Order of two Bloch levels at X in an orthorhombic lattice with space group Pmm2

A particle in the infinite continuum has H = −∇² + V, with

V = −0.1 C₁ − 0.05 C₂ + 0.05 C₃ + 0.1 C₄
C₁ = cos z
C₂ = cos x
C₃ = cos x sin z
C₄ = cos y cos z

The coordinates are the phases bᵢ·r of the cell's reciprocal basis, so ∇² = ∂x² + 1.5∂y² + 0.5∂z², with energies in units of ħ²b₁²/2m. Reciprocal vectors G = (h, j, l) have integer entries, and |G|² = h² + 1.5j² + 0.5l².

At Bloch vector k = (1/2, 0, 0), sector A is even under (x, y, z) → (x, −y, z), and odd under (−x, y, z). Sector B is even under (−x, y, z) and (x, −y, z). Bound their lowest levels, E_A and E_B, and Δ = E_B − E_A.

Bounds are rounded outwards (lower ones down, upper ones up). Percentages, and bounds on Δ for this V, come from the printed numbers.

Term by term V ≥ −(0.1×1 + 0.05×1 + 0.05×1 + 0.1×1) = −0.3, and subdividing the cell proves V ≥ v = −0.257.

Sector A has symmetrized waves of kinetic energy 0.25, 0.75, 0.75, …, of which twelve are needed.

function | kinetic energy t | mean square
f₁ = sin(x/2) | 0.25 | 1/2
f₂ = sin(x/2) sin z | 0.75 | 1/4
f₃ = sin(x/2) cos z | 0.75 | 1/4
f₄ = sin(x/2) cos y | 1.75 | 1/4
f₅ = sin(3x/2) | 2.25 | 1/2
f₆ = sin(x/2) cos y cos z | 2.25 | 1/8
f₇ = sin(x/2) sin 2z | 2.25 | 1/4
f₈ = sin(x/2) cos 2z | 2.25 | 1/4
f₉ = sin(3x/2) sin z | 2.75 | 1/4
f₁₀ = sin(3x/2) cos z | 2.75 | 1/4
f₁₁ = sin(x/2) cos y cos 2z | 3.75 | 1/8
f₁₂ = sin(3x/2) sin 2z | 4.25 | 1/4

C₁f₁ = f₃
C₂f₁ = −(1/2) f₁ + (1/2) f₅
C₃f₁ = −(1/2) f₂ + (1/2) f₉
C₄f₁ = f₆
Vf₁ = 0.025 f₁ − 0.025 f₂ − 0.1 f₃ − 0.025 f₅ + 0.1 f₆ + 0.025 f₉
C₁f₃ = (1/2) f₁ + (1/2) f₈
C₂f₃ = −(1/2) f₃ + (1/2) f₁₀
C₃f₃ = −(1/4) f₇ + (1/4) f₁₂
C₄f₃ = (1/2) f₄ + (1/2) f₁₁
Vf₃ = −0.05 f₁ + 0.025 f₃ + 0.05 f₄ − 0.0125 f₇ − 0.05 f₈ − 0.025 f₁₀ + 0.05 f₁₁ + 0.0125 f₁₂

So f₁ has energy θ = 0.25 + 0.025 = 0.275, and squared couplings (after normalization) w₂ = 0.025²/2 = 0.0003125, w₃ = 0.1²/2 = 0.005, w₅ = 0.025² = 0.000625, w₆ = 0.1²/4 = 0.0025 and w₉ = 0.025²/2 = 0.0003125. Orthogonal to f₁ and f₃, H ≥ t + v ≥ 0.75 − 0.257 = 0.493. So E = 0.2618 is a lower bound if the Schur complement of H − E on f₁ and f₃ is nonnegative. Each other function lowers that by at most the product of its couplings over t + v − E, which leaves 1/2 × [[a, b], [b, c]], with
a = 0.0132 − 0.0003125/0.2312 − 0.003125/1.7312 − 0.0003125/2.2312 ≥ 0.0099
c = 0.2566 − 0.00125/1.2312 − (17/12800)/1.7312 − 0.0003125/2.2312 − 0.000625/3.2312 − (1/12800)/3.7312 ≥ 0.25446
b = −0.05
As a > 0 and ac ≥ b², E_A ≥ 0.2618. From above, f₁ + u f₃ has energy (0.275 − 0.1 u + 0.3875 u²)/(1 + 0.5 u²), and u = 0.2 gives E_A ≤ 0.2652.

Sector B starts at t = 0.25, 0.75, 0.75, …, of which twelve are needed.

function | t | mean square
g₁ = cos(x/2) | 0.25 | 1/2
g₂ = cos(x/2) cos z | 0.75 | 1/4
g₃ = cos(x/2) sin z | 0.75 | 1/4
g₄ = cos(x/2) cos y | 1.75 | 1/4
g₅ = cos(3x/2) | 2.25 | 1/2
g₆ = cos(x/2) cos y cos z | 2.25 | 1/8
g₇ = cos(x/2) cos 2z | 2.25 | 1/4
g₈ = cos(x/2) sin 2z | 2.25 | 1/4
g₉ = cos(3x/2) cos z | 2.75 | 1/4
g₁₀ = cos(3x/2) sin z | 2.75 | 1/4
g₁₁ = cos(x/2) cos y cos 2z | 3.75 | 1/8
g₁₂ = cos(3x/2) sin 2z | 4.25 | 1/4

C₁g₁ = g₂
C₂g₁ = (1/2) g₁ + (1/2) g₅
C₃g₁ = (1/2) g₃ + (1/2) g₁₀
C₄g₁ = g₆
Vg₁ = −0.025 g₁ − 0.1 g₂ + 0.025 g₃ − 0.025 g₅ + 0.1 g₆ + 0.025 g₁₀
C₁g₂ = (1/2) g₁ + (1/2) g₇
C₂g₂ = (1/2) g₂ + (1/2) g₉
C₃g₂ = (1/4) g₈ + (1/4) g₁₂
C₄g₂ = (1/2) g₄ + (1/2) g₁₁
Vg₂ = −0.05 g₁ − 0.025 g₂ + 0.05 g₄ − 0.05 g₇ + 0.0125 g₈ − 0.025 g₉ + 0.05 g₁₁ + 0.0125 g₁₂

Here θ = 0.25 − 0.025 = 0.225, and w₂ = 0.1²/2 = 0.005, w₃ = 0.025²/2 = 0.0003125, w₅ = 0.025² = 0.000625, w₆ = 0.1²/4 = 0.0025 and w₁₀ = 0.025²/2 = 0.0003125. Keeping g₁ and g₂, with E = 0.2121 below 0.75 − 0.257:
a = 0.0129 − 0.0003125/0.2809 − 0.003125/1.7809 − 0.0003125/2.2809 ≥ 0.00989
c = 0.25645 − 0.00125/1.2809 − (17/12800)/1.7809 − 0.0003125/2.2809 − 0.000625/3.2809 − (1/12800)/3.7809 ≥ 0.25438
b = −0.05
As a > 0 and ac ≥ b², E_B ≥ 0.2121. From above, g₁ + u g₂ has energy (0.225 − 0.1 u + 0.3625 u²)/(1 + 0.5 u²), and u = 0.2 gives E_B ≤ 0.2152.

So far −0.0531 ≤ Δ ≤ −0.0466, which already puts B lower. Now let P project on a sector's n functions of least kinetic energy, listed above or not. Ritz's upper bound ignores the rest. Schur's lower bound keeps the couplings to them, but lowers V to −0.257 among them. Aronszajn's lowers W = V + 0.257 ≥ 0 to WP(PWP)⁻¹PW, and also bounds the second level, which Temple's inequality needs.

sector | n | Ritz (upper) | Schur | Aronszajn | Temple | (upper − best lower)/splitting | time
A | 1 | 0.275 | 0.251 | 0.252 | 0.234 | 46% | 31 ms
A | 3 | 0.2646 | 0.2626 | 0.2626 | 0.2577 | 4.0% | 28 ms
A | 9 | 0.26300 | 0.26285 | 0.26285 | 0.26233 | 0.30% | 12 ms
A | 20 | 0.26286798 | 0.26286765 | 0.26286765 | 0.26286419 | 0.00066% | 12 ms
B | 1 | 0.225 | 0.204 | 0.206 | 0.192 | 38% | 19 ms
B | 3 | 0.2146 | 0.2126 | 0.2126 | 0.2075 | 4.0% | 19 ms
B | 9 | 0.21298 | 0.21280 | 0.21280 | 0.21219 | 0.36% | 12 ms
B | 20 | 0.21282425 | 0.21282390 | 0.21282390 | 0.21282030 | 0.00070% | 24 ms

Hence −0.05004408 ≤ Δ ≤ −0.05004340, and B is lower. Among all the levels at this k (uncertified), E_A is band 2 and E_B is band 1.

First-order perturbation theory gives Δ = −0.05. Second order gives 0.275 − 0.0053125/0.5 − 0.003125/2 − 0.0003125/2.5 ≈ 0.262688 for A, which is provably too low, by about 0.36% of |Δ|. For B it gives 0.225 − 0.0053125/0.5 − 0.003125/2 − 0.0003125/2.5 ≈ 0.212688, which is provably too low, by about 0.27% of |Δ|.

With λV in place of V, second order predicts Δ ≈ −0.05 λ.

λ | predicted | certified Δ
−1 | 0.0500 | [0.0500, 0.0501]
0.25 | −0.0125 | [−0.0126, −0.0125]
0.5 | −0.0250 | [−0.0251, −0.0250]
1 | −0.0500 | [−0.0501, −0.0500]
2 | −0.100 | [−0.101, −0.100]
4 | −0.200 | [−0.202, −0.201]